Ground state of 5 logarithmic charges on the half-line x > −6 beside 2 fixed charges

5 classical unit charges move on the half-line x > −6, with the pair energy −ln|x − x′|. Each also has the energy U(x) = x − 2 ln|x + 6| − 3 ln|x|, from a uniform field, a charge 2 fixed at −6 and a charge 3 fixed at 0. Find the lowest energy E₀, and how many charges lie on each side of 0.

Bounds, including the cost of any other n, are rounded outwards (lower ones down, upper ones up). Gaps come from the printed bounds.

With the order fixed, and the number n of charges left of 0, every term is convex, so the energy lies above its tangent plane and a stationary point is that sector's minimum. Following Stieltjes, let y = Π(x − x_i). The force on x_i from the other mobile charges is y″/(2y′), and must equal U′ = 1 − 2/(x + 6) − 3/x. So (x² + 6x)y″ + (−2x² − 2x + 36)y′ vanishes at all 5 zeros of y, and is a multiple of y. The leading power fixes the factor as −10x + λ, with λ still free.

Moving −10xy to the left leaves a tridiagonal eigenvalue problem for λ:
1 ↦ 10x
x ↦ 8x² − 2x + 36
x² ↦ 6x³ − 2x² + 84x
x³ ↦ 4x⁴ + 144x²
x⁴ ↦ 2x⁵ + 4x⁴ + 216x³
x⁵ ↦ 10x⁵ + 300x⁴
The leading minors of λ minus this matrix, by the three-term recursion, are
λ
λ² + 2λ − 360
λ³ + 4λ² − 1028λ − 720
λ⁴ + 4λ³ − 1892λ² − 2448λ + 311040
λ⁵ − 2772λ³ + 1664λ² + 1209024λ − 622080
λ⁶ − 10λ⁵ − 3372λ⁴ + 26984λ³ + 2327584λ² − 11243520λ − 180403200

The last has 6 real roots. Each gives a y with a different n, as isolating its zeros in interval arithmetic shows, so every sector is covered. Σx and E use the unrounded zeros.
λ | Σx | zeros | n | E, at least
−48.974 | 29.487 | 1.571, 3.135, 5.183, 7.891, 11.706 | 0 | −32.6490
−27.362 | 18.681 | −5, 2.095, 4.13, 6.824, 10.632 | 1 | −43.0119
−7.133 | 8.566 | −5.279, −4.195, 2.912, 5.649, 9.479 | 2 | −49.5283
12.088 | −1.044 | −5.422, −4.611, −3.407, 4.225, 8.17 | 3 | −52.555575
30.982 | −10.491 | −5.514, −4.85, −3.923, −2.685, 6.481 | 4 | −52.2384
50.398 | −20.199 | −5.582, −5.018, −4.248, −3.27, −2.082 | 5 | −48.4753
Each sector attains its E, so −52.555575 ≤ E₀ ≤ −52.555574, with n = 3. Any other n costs at least 0.31 more. For n = 3, y ≈ x⁵ + 1.044x⁴ − 72.89x³ − 184.4x² + 987.2x + 2940.

Cluster bounds, for comparison. Averaging over all subsets of m charges, E is 20/(m(m − 1)) times the mean energy of a subset in the weaker field tU, with t = (m − 1)/4. The same equation gives a subset's minimum. The last column is the gap per pair, relative to the unit coupling.
m | t | best positions | minimum | factor | lower bound | gap
2 | 1/4 | −4.979, 6.246 | −5.94226 | 10 | −59.423 | 69%
3 | 1/2 | −5.315, −3.626, 6.402 | −16.78707 | 10/3 | −55.957 | 34%
4 | 3/4 | −5.444, −4.482, −3.021, 6.455 | −32.24924 | 5/3 | −53.749 | 12%